An electron in a layer with an electric field and a Robin wall: local-energy bounds

In effective atomic units, H = −½ d²/dz² + 10z acts in the 1D continuum region 0 < z < 1, with ∂ψ/∂z = 0.25ψ at z = 0 and ψ = 0 at z = 1. The electric force is 10, towards the left wall. Bound E, the lowest level, from both sides.

Bounds, including intermediate ones, are rounded outwards (lower ones down, upper ones up). Gaps and shortfalls come from the printed numbers.

Since 10z ≥ 0, and the lowest level without it is at least 1.471, E ≥ 1.471.

Put z = x and write ψ = f(x). On 0 < x < 1,
  Hf = [−f″ + 20x f]/2.
The boundary conditions are f′(0) = (1/4)f(0) and f(1) = 0. If f > 0 inside, E lies between the extremes of the local energy e = Hf/f (Barta). For e to stay finite, f needs f″(1) = 0.

For f = a₀ + a₁x + a₂x² + a₃x³ that means a₀ − 4a₁ = 0, a₀ + a₁ + a₂ + a₃ = 0 and a₂ + 3a₃ = 0, so f = 8 + 2x − 15x² + 5x³ = (1 − x)(8 + 10x − 5x²). Then e = (15 + 80x + 100x² − 50x³)/(8 + 10x − 5x²), which is least at x = 0 and greatest at x = 1, so 1.875 ≤ E ≤ 145/13.

Degree 4 allows:
  f = (1 − x)(4 + 5x − 10x² + 5x³) = 4 + x − 15x² + 15x³ − 5x⁴,
  f′ = 1 − 30x + 45x² − 20x³,
  f″ = −30 + 90x − 60x²,
  2·Hf = 30 − 10x + 80x² − 300x³ + 300x⁴ − 100x⁵,
  e = (15 + 10x + 50x² − 100x³ + 50x⁴)/(4 + 5x − 10x² + 5x³).
Expand both polynomials in x^j(1 − x)^(4 − j):
j | numerator | denominator | ratio
0 | 15 | 4 | 3.75
1 | 70 | 21 | 3.33
2 | 170 | 29 | 5.86
3 | 90 | 16 | 5.63
4 | 25 | 4 | 6.25
The denominators are positive, so f has no other zero and e is a weighted mean of the ratios. Rows 1 and 4 prove 3.33 ≤ E ≤ 6.25.

Degree 8 does better:
  f = (1 − x)(20 + 25x − 59x² + x³ + 74x⁴ − 66x⁵ + 23x⁶ − 2x⁷) = 20 + 5x − 84x² + 60x³ + 73x⁴ − 140x⁵ + 89x⁶ − 25x⁷ + 2x⁸,
  f′ = 5 − 168x + 180x² + 292x³ − 700x⁴ + 534x⁵ − 175x⁶ + 16x⁷,
  f″ = −168 + 360x + 876x² − 2800x³ + 2670x⁴ − 1050x⁵ + 112x⁶,
  2·Hf = 168 + 40x − 776x² + 1120x³ − 1470x⁴ + 2510x⁵ − 2912x⁶ + 1780x⁷ − 500x⁸ + 40x⁹,
  e = (84 + 104x − 284x² + 276x³ − 459x⁴ + 796x⁵ − 660x⁶ + 230x⁷ − 20x⁸)/(20 + 25x − 59x² + x³ + 74x⁴ − 66x⁵ + 23x⁶ − 2x⁷).
Expand both polynomials in x^j(1 − x)^(8 − j):
j | numerator | denominator | ratio
0 | 84 | 20 | 4.2000
1 | 776 | 185 | 4.1946
2 | 2796 | 676 | 4.1361
3 | 5460 | 1292 | 4.2260
4 | 6181 | 1469 | 4.2076
5 | 4384 | 1055 | 4.1555
6 | 2010 | 479 | 4.1962
7 | 538 | 128 | 4.2031
8 | 67 | 16 | 4.1875
Rows 2 and 3, rounded outwards, prove 4.1360 ≤ E ≤ 4.2261. Subdivision sharpens that to 4.1820 ≤ E ≤ 4.2000, with e least near x = 0.21.

The next level is Δ ≈ 12.0 higher. Polynomials fitted to flatten e about a numerical solution's energy, checked exactly, give:
degree | lower | upper | gap/Δ | seconds
5 | 4.03 | 4.55 | 0.043 | 0.007
7 | 4.179 | 4.197 | 0.0015 | 0.01
9 | 4.1870 | 4.1893 | 1.9e-4 | 0.01
11 | 4.188141 | 4.188165 | 2.0e-6 | 0.02
14 | 4.188152894 | 4.188152947 | 4.4e-9 | 0.02

At E ≈ 4.188 the eigenfunction's series begins 1 + 0.25x − 4.19x² + 2.98x³ + 3.34x⁴ − 5.44x⁵, and f/20 begins 1 + 0.25x − 4.2x² + 3x³ + 3.65x⁴ − 7x⁵. The printed f of degree 8 has ⟨z⟩ ≈ 0.2412, against 0.2412 for the eigenfunction (both uncertified). Its bounds are 0.0015 Δ apart, while its mean energy is only 2.7e-8 Δ above E (from unrounded values). The comparison bound falls short of the best upper bound by 0.23 Δ (potential's minimum).

Local-energy bounds on the same level with ∂ψ/∂z = −σψ at z = 1:
σ | lower | upper
0 | 3.940 | 3.941
1 | 3.997 | 3.998
10 | 4.126 | 4.127
∞ (ψ = 0) | 4.188 | 4.189